The order of the levels of a spiked oscillator

In the continuum in three dimensions, H = −∇² + V(r) (ħ = 1, mass ½), with V(r) = r² + 0.1/r⁴. A level's label starts with its number of radial nodes plus one. In what order do the lowest levels come, and how short a proof does each step have?

Bounds are rounded outwards (lower ones down, upper ones up), and each staircase's heights away from the curve that it bounds, sometimes with an extra margin. Gaps between levels come from the printed numbers.

At a fixed energy ε, the reduced radial function obeys w″ = Qw, with Q = ℓ(ℓ + 1)/r² + (V − ε). By Sturm's theorem its zeros count the sector's levels below ε, and raising Q can only remove zeros. So a staircase above Q can prove that one level is below ε, and a staircase below Q that the next is above. The table lists consecutive levels from a validated integration, with the running number of states, not counting spin. It then gives the uncertified kinetic energy, the gap to the next level, between the middles of their intervals and relative to the lower one's kinetic energy, a separating ε, and the fewest steps found for the two staircases, with at most 60 each and round radii.

level | E between | states | ⟨T⟩ | gap | ε | steps
1s | 3.575 and 3.576 | 1 | 1.42 | 107% | 4.3 | 10 + 4
1p | 5.095 and 5.096 | 4 | 2.43 | 79% | 6.1 | 8 + 3
1d | 7.025 and 7.026 | 9 | 3.47 | 21% | 7.4 | 17 + 22
2s | 7.766 and 7.767 | 10 | 3.42 | 36% | 8.4 | 18 + 6
1f | 9.011 and 9.012 | 17 | 4.49 | 3.1% | – | none found
2p | 9.151 and 9.152 | 20 | 4.39 | 42% | 10.1 | 13 + 4
1g | 11.0063 and 11.0064 | 29 | 5.49 | 0.61% | – | none found
2d | 11.0400 and 11.0401 | 34 | 5.46 | 16% | 11.5 | 25 + 33
3s | 11.897 and 11.898 | 35 | 5.43 | – | – | –

Three of these pairs of staircases are written out below. On a step of height ±k², let a be k times its length. Then y = w′/w becomes k(y + k tanh a)/(k + y tanh a) for +k², and k(y − k tan a)/(k + y tan a) for −k². w starts at zero, and the last step adds a zero if it's entered with y < −k. A wall is an infinitely high step, which starts w at zero or ends the count. Each row gives the radius where a step ends, its height (proved in interval arithmetic), a, the new y and the zeros so far. The proof itself uses unrounded a and y.

For 1d < 7.4, Q = 0.1/r⁴ + 6/r² − 7.4 + r², and a staircase above Q must give at least one zero:
r | height | a | y | zeros
0.42 | wall | – | ∞ | 0
0.64 | 30.01 | 1.205 | 6.559 | 0
0.81 | 8.26 | 0.4886 | 3.865 | 0
0.96 | 2.64 | 0.2437 | 2.712 | 0
1.1 | 0.15 | 0.05422 | 1.981 | 0
1.25 | −1.16 | 0.1616 | 1.389 | 0
1.4 | −1.95 | 0.2095 | 0.9017 | 0
1.75 | −2.35 | 0.5365 | −0.007449 | 0
1.9 | −2.12 | 0.2184 | −0.3310 | 0
2.05 | −1.76 | 0.1990 | −0.6302 | 0
2.2 | −1.31 | 0.1717 | −0.9162 | 0
2.35 | −0.78 | 0.1325 | −1.200 | 0
2.55 | 0.03 | 0.03464 | −1.570 | 0
2.8 | 1.21 | 0.2750 | −2.067 | 0
3.1 | 2.84 | 0.5056 | −2.992 | 0
3.8 | 7.46 | 1.912 | 7.752 | 1
∞ | wall | – | – | 1

For 2s > 7.4, Q = 0.1/r⁴ − 7.4 + r², and a staircase below Q must give at most one zero:
r | height | a | y | zeros
0.13 | 342.74 | 2.407 | 18.82 | 0
0.19 | 69.36 | 0.4997 | 11.09 | 0
0.245 | 20.41 | 0.2485 | 7.630 | 0
0.31 | 3.52 | 0.1220 | 5.261 | 0
0.39 | −2.93 | 0.1369 | 3.530 | 0
0.49 | −5.43 | 0.2330 | 2.190 | 0
1.55 | −6.53 | 2.709 | 5.580 | 1
1.75 | −4.99 | 0.4468 | 2.053 | 1
1.9 | −4.33 | 0.3121 | 1.048 | 1
2 | −3.79 | 0.1947 | 0.6004 | 1
2.1 | −3.4 | 0.1844 | 0.2418 | 1
2.2 | −2.99 | 0.1729 | −0.05876 | 1
2.3 | −2.56 | 0.1600 | −0.3189 | 1
2.4 | −2.11 | 0.1453 | −0.5490 | 1
2.5 | −1.64 | 0.1281 | −0.7556 | 1
2.6 | −1.15 | 0.1072 | −0.9425 | 1
2.7 | −0.64 | 0.08000 | −1.112 | 1
2.85 | −0.11 | 0.04975 | −1.354 | 1
3 | 0.72 | 0.1273 | −1.562 | 1
3.2 | 1.6 | 0.2530 | −1.800 | 1
3.5 | 2.84 | 0.5056 | −2.020 | 1
∞ | 4.85 | – | k ≈ 2.202 | 1

For 2s < 8.4, Q = 0.1/r⁴ − 8.4 + r², and a staircase above Q must give at least two zeros:
r | height | a | y | zeros
0.145 | wall | – | ∞ | 0
0.22 | 217.84 | 1.107 | 18.38 | 0
0.29 | 34.34 | 0.4102 | 9.310 | 0
0.37 | 5.83 | 0.1932 | 5.629 | 0
0.46 | −2.92 | 0.1538 | 3.551 | 0
0.59 | −5.95 | 0.3171 | 1.861 | 0
1.05 | −7.21 | 1.235 | −1.954 | 0
1.3 | −6.67 | 0.6457 | −9.068 | 0
1.9 | −4.78 | 1.312 | 1.182 | 1
2.1 | −3.98 | 0.3990 | 0.2727 | 1
2.25 | −3.33 | 0.2737 | −0.2300 | 1
2.4 | −2.63 | 0.2433 | −0.6556 | 1
2.55 | −1.89 | 0.2062 | −1.048 | 1
2.75 | −0.83 | 0.1822 | −1.542 | 1
2.95 | 0.31 | 0.1114 | −2.137 | 1
3.3 | 2.5 | 0.5534 | −4.192 | 1
4.2 | 9.25 | 2.737 | 3.206 | 2
∞ | wall | – | – | 2

For 1f > 8.4, Q = 0.1/r⁴ + 12/r² − 8.4 + r², and a staircase below Q must give no zeros:
r | height | a | y | zeros
0.99 | 4.92 | 2.196 | 2.274 | 0
1.35 | 0.03 | 0.06235 | 1.257 | 0
2.4 | −1.47 | 1.273 | −0.6153 | 0
2.75 | −0.56 | 0.2619 | −1.047 | 0
3.2 | 0.75 | 0.3897 | −1.315 | 0
∞ | 3.01 | – | k ≈ 1.735 | 0

For 2p < 10.1, Q = 0.1/r⁴ + 2/r² − 10.1 + r², and a staircase above Q must give at least two zeros:
r | height | a | y | zeros
0.265 | wall | – | ∞ | 0
0.43 | 38.73 | 1.027 | 8.055 | 0
0.59 | 3.83 | 0.3131 | 3.847 | 0
0.75 | −3.18 | 0.2853 | 2.036 | 0
0.94 | −5.66 | 0.4520 | 0.6220 | 0
1.55 | −6.82 | 1.593 | −12.16 | 0
2.25 | −4.63 | 1.506 | 0.5260 | 1
2.5 | −3.52 | 0.4690 | −0.3719 | 1
2.75 | −2.27 | 0.3767 | −1.073 | 1
3 | −0.87 | 0.2332 | −1.780 | 1
3.4 | 1.64 | 0.5122 | −3.417 | 1
4.4 | 9.37 | 3.061 | 3.316 | 2
∞ | wall | – | – | 2

For 1g > 10.1, Q = 0.1/r⁴ + 20/r² − 10.1 + r², and a staircase below Q must give no zeros:
r | height | a | y | zeros
1.35 | 2.72 | 2.226 | 1.688 | 0
3 | −1.16 | 1.777 | −1.053 | 0
5.2 | 1.12 | 2.328 | −0.6292 | 0
∞ | 17.67 | – | k ≈ 4.204 | 0